A lower bound worked in full for H₂AsOH, (4e, 4o)

The model geometry is Cs, with these bond lengths in Å: As–O 1.80; O–H1 0.96; As–H2, As–H3 1.53. Angles: H2–As–O 96°, H1–O–As 109°. Dihedral: H2–As–O–H1 134°. H is the Coulomb Hamiltonian of 4 electrons in the 4 natural orbitals of a ¹A′ CASSCF/cc-pVDZ solution, with 20 inner orbitals (15 a′, 5 a″) kept full.

Orbitals (Cs labels; main atomic weights):
1 (a′): σ(As–H); As 4p 50%, H2/H3 1s 45%
2 (a″): σ(As–H); H2/H3 1s 55%, As 4p 41%
3 (a″): σ*(As–H); As 4p 51%, H2/H3 1s 43%
4 (a′): σ*(As–H); H2/H3 1s 48%, As 4p 32%

With E_pq = Σ_σ a†_pσ a_qσ, and leaving out the constant energy of the nuclei and inner orbitals, H = Σ h_pq E_pq + ½ Σ (pq|rs)(E_pq E_rs − δ_qr E_ps). The integrals below, rounded to whole millihartrees (mEh), define this finite model, whose lower bounds say nothing about the continuum. Those not related to them by permutation symmetry are zero.
h₁₁ = −1668, h₂₂ = −1599, h₃₃ = −1026, h₄₄ = −1061, h₁₄ = −13, h₂₃ = −58
(11|11) = 431, (22|22) = 419, (33|33) = 415, (44|44) = 472, (11|22) = 408, (11|33) = 389, (11|44) = 437, (22|33) = 402, (22|44) = 423, (33|44) = 415
(12|12) = 118, (13|13) = 55, (14|14) = 81, (23|23) = 86, (24|24) = 76, (34|34) = 114
(11|14) = −4, (11|23) = 43, (12|13) = 64, (12|24) = −74, (12|34) = −107, (13|24) = −62, (13|34) = −70, (14|22) = −30, (14|23) = −64, (14|33) = −27, (14|44) = −22, (22|23) = 36, (23|33) = 22, (23|44) = 59, (24|34) = 82

Enclose its lowest singlet energy E by a trial state and a certificate short enough to check.

Energy bounds are rounded outwards (lower ones down, upper ones up), and floors on eigenvalues and the certificate's constant are rounded down. Gaps come from the printed energies.

The determinant Φ with occupations |2200⟩ has E₀ = 2h₁₁ + 2h₂₂ + (11|11) + (22|22) + 4(11|22) − 2(12|12) = −4288. These orthogonal functions have its spin:
E₃₂²Φ/2, with coupling to Φ (23|23) = 86, lies −2h₂₂ + 2h₃₃ − (22|22) + (33|33) − 4(11|22) + 4(11|33) + 2(12|12) − 2(13|13) = 1192 above it
E₄₁²Φ/2, with coupling to Φ (14|14) = 81, lies −2h₁₁ + 2h₄₄ − (11|11) + (44|44) − 4(11|22) + 4(22|44) + 2(12|12) − 2(24|24) = 1399 above it
E₃₁E₄₂Φ, with squared norm 4 and coupling to Φ 4(13|24) − 2(14|23) = −120
E₄₂²Φ/2, with coupling to Φ (24|24) = 76
E₃₁²Φ/2, with coupling to Φ (13|13) = 55
On Φ and these, H − E₀ has the lower triangle [0; 86, 1192; 81, 0, 1399; −120, 342, 342, 5358; 76, 114, 118, −34, 1319; 55, 118, 114, −34, 0, 1308]. The coefficients 1, −0.07, −0.06, 0.03, −0.04, −0.03 give E ≤ −4288 − 19.767/1.0146 ≤ −4307.48. Full CI, which is numerically exact, gives E ≤ −4319.532, so the correlation energy E₀ − E is 31.532 mEh.

On 4 electrons, H is a sum over pairs of K = (h + h′)/3 + v, where h and h′ act on the pair's two electrons and v is their repulsion. A singlet has on average 3 singlet and 3 triplet pairs. Each costs at least K's lowest eigenvalue for its spin (the D condition). The normalized pair 11 has 2×(−1668)/3 + 431 = −681.0, and 12 has (−1668 − 1599)/3 + 408 ± 118. Here are K's blocks, as rounded lower triangles, each with a floor on its eigenvalues that was proved by exact elimination.
Singlet 11, 14, 22, 23, 33, 44: [−681.0; −11.8, −391.7; 118.0, −104.7, −647.0; 90.5, −169.0, 23.6, −387.0; 55.0, −99.0, 86.0, 3.8, −269.0; 81.0, −37.2, 76.0, 116.0, 114.0, −235.3] ≥ −808.9
Singlet 12, 13, 24, 34: [−563.0; 87.7, −454.0; −108.3, −171.0, −387.7; −126.0, −101.3, 121.7, −166.7] ≥ −626.0
Triplet 12, 13, 24, 34: [−799.0; −40.3, −564.0; −39.7, −43.0, −539.7; 2.0, −38.7, −42.3, −394.7] ≥ −814.1
Triplet 14, 23: [−553.7; −45.0, −559.0] ≥ −601.5
So E ≥ −3×808.9 − 3×814.1 = −4869.0, a gap of 1743% of the correlation energy.

Holes give the Q condition. The full shell has the Fock elements F₁₁ = −1668 + 431 + 2×408 − 118 + 2×389 − 55 + 2×437 − 81 = 977, F₂₂ = −1599 + 419 + 2×408 − 118 + 2×402 − 86 + 2×423 − 76 = 1006, F₃₃ = −1026 + 415 + 2×389 − 55 + 2×402 − 86 + 2×415 − 114 = 1546, F₄₄ = −1061 + 472 + 2×437 − 81 + 2×423 − 76 + 2×415 − 114 = 1690, F₁₄ = −9 and F₂₃ = 58, and the energy tr(h + F) = −135. Its 4 holes have −F for h and the same repulsion, and form 3 singlet and 3 triplet pairs.
Singlet 11, 14, 22, 23, 33, 44: [−220.3; −1.4, −371.0; 118.0, −104.7, −251.7; 90.5, −169.0, 23.6, −362.7; 55.0, −99.0, 86.0, 3.8, −615.7; 81.0, −26.9, 76.0, 116.0, 114.0, −654.7] ≥ −786.6
Singlet 12, 13, 24, 34: [−135.0; 87.7, −397.0; −101.0, −171.0, −399.7; −126.0, −94.0, 121.7, −549.7] ≥ −626.6
Triplet 12, 13, 24, 34: [−371.0; −40.3, −507.0; −47.0, −43.0, −551.7; 2.0, −46.0, −42.3, −777.7] ≥ −795.8
Triplet 14, 23: [−533.0; −45.0, −534.7] ≥ −578.9
So E ≥ −135 − 3×786.6 − 3×795.8 = −4882.2, a gap of 1784%.

Subtracting squares first does better. Let γ_pq = ⟨E_pq⟩ and Γ_pq,rs = Σ_στ ⟨a†_pσ a†_qτ a_sτ a_rσ⟩ = Γ_qp,sr = Γ_rs,pq in a real state, so that ⟨H⟩ = Σ h_pq γ_pq + ½ Σ (pr|qs) Γ_pq,rs. ‖B‖² is ⟨B†B⟩ summed over any spin components, P†_pq = a†_p↑a†_q↓ + a†_q↑a†_p↓ (one term if p = q), and σ_pq = a†_p σ a_q with Pauli's matrices.
s₁ = ‖P†₁₂ − 0.57P†₂₄ + 0.49P†₁₃ − 0.12P†₃₄‖² = 3.1588 − 1.2401γ₁₁ − 1.3249γ₂₂ − 0.2545γ₃₃ − 0.3393γ₄₄ + 1.2576γ₁₄ − 1.1168γ₂₃ + Γ₁₂,₁₂ + Γ₁₂,₂₁ + 0.2401Γ₁₃,₁₃ + 0.2401Γ₁₃,₃₁ + 0.3249Γ₂₄,₂₄ + 0.3249Γ₂₄,₄₂ + 0.0144Γ₃₄,₃₄ + 0.0144Γ₃₄,₄₃ + 0.98Γ₁₂,₁₃ − 1.14Γ₁₂,₂₄ + 0.98Γ₁₂,₃₁ − 0.24Γ₁₂,₃₄ − 1.14Γ₁₂,₄₂ − 0.24Γ₁₂,₄₃ − 0.5586Γ₁₃,₂₄ − 0.1176Γ₁₃,₃₄ − 0.5586Γ₁₃,₄₂ − 0.1176Γ₁₃,₄₃ + 0.1368Γ₂₄,₃₄ + 0.1368Γ₂₄,₄₃
s₂ = ‖P†₂₂ + 0.8P†₁₁ + 0.11P†₃₃ + 0.11P†₄₄‖² = 1.6642 − 0.64γ₁₁ − γ₂₂ − 0.0121γ₃₃ − 0.0121γ₄₄ + 0.32Γ₁₁,₁₁ + 0.5Γ₂₂,₂₂ + 0.00605Γ₃₃,₃₃ + 0.00605Γ₄₄,₄₄ + 0.8Γ₁₁,₂₂ + 0.088Γ₁₁,₃₃ + 0.088Γ₁₁,₄₄ + 0.11Γ₂₂,₃₃ + 0.11Γ₂₂,₄₄ + 0.0121Γ₃₃,₄₄
s₃ = ‖P†₂₂ − 0.97P†₁₄ + 0.91P†₂₃ + 0.1P†₃₃‖² = 4.548 − 0.9409γ₁₁ − 1.8281γ₂₂ − 0.8381γ₃₃ − 0.9409γ₄₄ − 2.002γ₂₃ + 0.9409Γ₁₄,₁₄ + 0.9409Γ₁₄,₄₁ + 0.5Γ₂₂,₂₂ + 0.8281Γ₂₃,₂₃ + 0.8281Γ₂₃,₃₂ + 0.005Γ₃₃,₃₃ − 1.94Γ₁₄,₂₂ − 1.7654Γ₁₄,₂₃ − 1.7654Γ₁₄,₃₂ − 0.194Γ₁₄,₃₃ + 1.82Γ₂₂,₂₃ + 0.1Γ₂₂,₃₃ + 0.182Γ₂₃,₃₃
s₄ = ‖E₁₂ − 0.94E₄₃ − 0.26E₂₄‖² = γ₂₂ + 0.8836γ₃₃ + 0.0676γ₄₄ + Γ₁₂,₂₁ + 0.0676Γ₂₄,₄₂ + 0.8836Γ₃₄,₄₃ − 1.88Γ₁₃,₂₄ − 0.52Γ₁₄,₂₂ + 0.4888Γ₂₃,₄₄
s₅ = ‖P†₁₁ + 0.73P†₂₃ − 0.52P†₁₄ + 0.09P†₄₄‖² = 2.6147 − 1.2704γ₁₁ − 0.5329γ₂₂ − 0.5329γ₃₃ − 0.2785γ₄₄ + 1.1336γ₁₄ + 0.5Γ₁₁,₁₁ + 0.2704Γ₁₄,₁₄ + 0.2704Γ₁₄,₄₁ + 0.5329Γ₂₃,₂₃ + 0.5329Γ₂₃,₃₂ + 0.00405Γ₄₄,₄₄ − 1.04Γ₁₁,₁₄ + 1.46Γ₁₁,₂₃ + 0.09Γ₁₁,₄₄ − 0.7592Γ₁₄,₂₃ − 0.7592Γ₁₄,₃₂ − 0.0936Γ₁₄,₄₄ + 0.1314Γ₂₃,₄₄
s₆ = ‖σ₄₄ + 0.86σ₃₃‖² = 2.2188γ₃₃ + 3γ₄₄ − 2.2188Γ₃₃,₃₃ − 1.72Γ₃₄,₃₄ − 3.44Γ₃₄,₄₃ − 3Γ₄₄,₄₄
s₇ = ‖E₁₄ − 0.76E₂₃ + 0.12E₄₁ − 0.12E₃₂‖² = 0.0144γ₁₁ + 0.0144γ₂₂ + 0.5776γ₃₃ + γ₄₄ + 1.0144Γ₁₄,₄₁ + 0.592Γ₂₃,₃₂ + 0.24Γ₁₁,₄₄ − 0.4224Γ₁₂,₄₃ − 1.5488Γ₁₃,₄₂ + 0.1824Γ₂₂,₃₃
s₈ = ‖σ₃₄ + 0.91σ₄₃‖² = 2.4843γ₃₃ + 3γ₄₄ − 3.6562Γ₃₄,₃₄ − 1.8281Γ₃₄,₄₃ − 5.46Γ₃₃,₄₄
s₉ = ‖σ₁₁ + 0.92σ₂₂‖² = 3γ₁₁ + 2.5392γ₂₂ − 3Γ₁₁,₁₁ − 1.84Γ₁₂,₁₂ − 3.68Γ₁₂,₂₁ − 2.5392Γ₂₂,₂₂
s₁₀ = ‖σ₁₄ − 0.9σ₂₃ + 0.13σ₃₂ − 0.12σ₄₁‖² = 0.0432γ₁₁ + 0.0507γ₂₂ + 2.43γ₃₃ + 3γ₄₄ − 2.0288Γ₁₄,₁₄ − 1.0144Γ₁₄,₄₁ − 1.6538Γ₂₃,₂₃ − 0.8269Γ₂₃,₃₂ + 0.72Γ₁₁,₄₄ − 0.952Γ₁₂,₃₄ − 0.476Γ₁₂,₄₃ + 3.6624Γ₁₃,₂₄ + 1.8312Γ₁₃,₄₂ + 0.702Γ₂₂,₃₃

In ⟨H⟩ − 117s₁ − 140s₂ − 55s₃ − 45.6s₄ − 79s₅ − 63.9s₆ − 20s₇ − 53.8s₈ − 14.3s₉ − 9s₁₀, these coefficients change:
constant: −3.1588×117 − 1.6642×140 − 4.548×55 − 2.6147×79 ≥ −1059.27
γ₁₁: −1668 + 1.2401×117 + 0.64×140 + 0.9409×55 + 1.2704×79 − 0.0144×20 − 3×14.3 − 0.0432×9 ≈ −1324.77
γ₂₂: −1599 + 1.3249×117 + 140 + 1.8281×55 − 45.6 + 0.5329×79 − 0.0144×20 − 2.5392×14.3 − 0.0507×9 ≈ −1244
γ₃₃: −1026 + 0.2545×117 + 0.0121×140 + 0.8381×55 − 0.8836×45.6 + 0.5329×79 − 2.2188×63.9 − 0.5776×20 − 2.4843×53.8 − 2.43×9 ≈ −1255.49
γ₄₄: −1061 + 0.3393×117 + 0.0121×140 + 0.9409×55 − 0.0676×45.6 + 0.2785×79 − 3×63.9 − 20 − 3×53.8 − 3×9 ≈ −1349.04
γ₁₄: −26 − 1.2576×117 − 1.1336×79 ≈ −262.69
γ₂₃: −116 + 1.1168×117 + 2.002×55 ≈ 124.78
Γ₁₁,₁₁: 215.5 − 0.32×140 − 0.5×79 + 3×14.3 = 174.1
Γ₁₂,₁₂: 408 − 117 + 1.84×14.3 ≈ 317.31
Γ₁₂,₂₁: 118 − 117 − 45.6 + 3.68×14.3 ≈ 8.02
Γ₁₃,₁₃: 389 − 0.2401×117 ≈ 360.91
Γ₁₃,₃₁: 55 − 0.2401×117 ≈ 26.91
Γ₁₄,₁₄: 437 − 0.9409×55 − 0.2704×79 + 2.0288×9 ≈ 382.15
Γ₁₄,₄₁: 81 − 0.9409×55 − 0.2704×79 − 1.0144×20 + 1.0144×9 ≈ −3.27
Γ₂₂,₂₂: 209.5 − 0.5×140 − 0.5×55 + 2.5392×14.3 ≈ 148.31
Γ₂₃,₂₃: 402 − 0.8281×55 − 0.5329×79 + 1.6538×9 ≈ 329.24
Γ₂₃,₃₂: 86 − 0.8281×55 − 0.5329×79 − 0.592×20 + 0.8269×9 ≈ −6.04
Γ₂₄,₂₄: 423 − 0.3249×117 ≈ 384.99
Γ₂₄,₄₂: 76 − 0.3249×117 − 0.0676×45.6 ≈ 34.9
Γ₃₃,₃₃: 207.5 − 0.00605×140 − 0.005×55 + 2.2188×63.9 ≈ 348.16
Γ₃₄,₃₄: 415 − 0.0144×117 + 1.72×63.9 + 3.6562×53.8 ≈ 719.93
Γ₃₄,₄₃: 114 − 0.0144×117 − 0.8836×45.6 + 3.44×63.9 + 1.8281×53.8 ≈ 390.19
Γ₄₄,₄₄: 236 − 0.00605×140 − 0.00405×79 + 3×63.9 ≈ 426.53
Γ₁₁,₁₄: −8 + 1.04×79 = 74.16
Γ₁₁,₂₂: 118 − 0.8×140 = 6
Γ₁₁,₂₃: 128 − 1.46×79 = 12.66
Γ₁₁,₃₃: 55 − 0.088×140 = 42.68
Γ₁₁,₄₄: 81 − 0.088×140 − 0.09×79 − 0.24×20 − 0.72×9 = 50.29
Γ₁₂,₁₃: 86 − 0.98×117 = −28.66
Γ₁₂,₂₄: −148 + 1.14×117 = −14.62
Γ₁₂,₃₁: 128 − 0.98×117 = 13.34
Γ₁₂,₃₄: −124 + 0.24×117 + 0.952×9 ≈ −87.35
Γ₁₂,₄₂: −60 + 1.14×117 = 73.38
Γ₁₂,₄₃: −128 + 0.24×117 + 0.4224×20 + 0.476×9 ≈ −87.19
Γ₁₃,₂₄: −214 + 0.5586×117 + 1.88×45.6 − 3.6624×9 ≈ −95.88
Γ₁₃,₃₄: −140 + 0.1176×117 ≈ −126.24
Γ₁₃,₄₂: −128 + 0.5586×117 + 1.5488×20 − 1.8312×9 ≈ −48.15
Γ₁₃,₄₃: −54 + 0.1176×117 ≈ −40.24
Γ₁₄,₂₂: −148 + 1.94×55 + 0.52×45.6 ≈ −17.59
Γ₁₄,₂₃: −214 + 1.7654×55 + 0.7592×79 ≈ −56.93
Γ₁₄,₃₂: −124 + 1.7654×55 + 0.7592×79 ≈ 33.07
Γ₁₄,₃₃: −140 + 0.194×55 = −129.33
Γ₁₄,₄₄: −44 + 0.0936×79 ≈ −36.61
Γ₂₂,₂₃: 72 − 1.82×55 = −28.1
Γ₂₂,₃₃: 86 − 0.11×140 − 0.1×55 − 0.1824×20 − 0.702×9 ≈ 55.13
Γ₂₂,₄₄: 76 − 0.11×140 = 60.6
Γ₂₃,₃₃: 44 − 0.182×55 = 33.99
Γ₂₃,₄₄: 164 − 0.4888×45.6 − 0.1314×79 ≈ 131.33
Γ₂₄,₃₄: 118 − 0.1368×117 ≈ 101.99
Γ₂₄,₄₃: 164 − 0.1368×117 ≈ 147.99
Γ₃₃,₄₄: 114 − 0.0121×140 + 5.46×53.8 ≈ 406.05
Sharing each, unrounded, among its equal moments gives new integrals, and a new K.
Singlet 11, 14, 22, 23, 33, 44: [−534.98; −9.48, −512.39; 6.00, −12.44, −532.71; 8.95, −11.93, 9.54, −509.96; 42.68, −91.45, 55.13, 53.44, −140.67; 50.29, −87.80, 60.60, 92.86, 406.05, −46.29] ≥ −540.71
Singlet 12, 13, 24, 34: [−530.92; 13.14, −472.27; −14.40, −72.01, −444.45; −87.27, −127.02, 145.79, 241.94] ≥ −540.71
Triplet 12, 13, 24, 34: [−546.97; −0.20, −526.09; −0.22, −23.86, −514.26; −0.08, 0.78, −2.20, −538.44] ≥ −547.02
Triplet 14, 23: [−505.85; −45.00, −497.88] ≥ −547.05
So E ≥ −1059.27 − 3×540.71 − 3×547.05 = −4322.55, a gap of 9.6%, and with the short trial state −4322.55 ≤ E ≤ −4307.48.

What each square buys, with the weights optimized afresh each time:
square | E ≥ with those up to it | E ≥ with all but it
s₁ | −4588 | −4556
s₂ | −4415.5 | −4541
s₃ | −4392.7 | −4371.3
s₄ | −4374.2 | −4363.9
s₅ | −4346.7 | −4367.2
s₆ | −4332.1 | −4332.7
s₇ | −4330.5 | −4325.1
s₈ | −4328.3 | −4327.7
s₉ | −4323.8 | −4326.6
s₁₀ | −4321.5 | −4323.8

A semidefinite program over all squares of aa, a†a† and a†a (DQG) certifies −4320.206 (a gap of 2.1%, in 0.04 s). Adding T1 and T2′, the sums of two squares of cubic operators whose three-electron terms cancel, gives −4319.533 (exact but for rounding).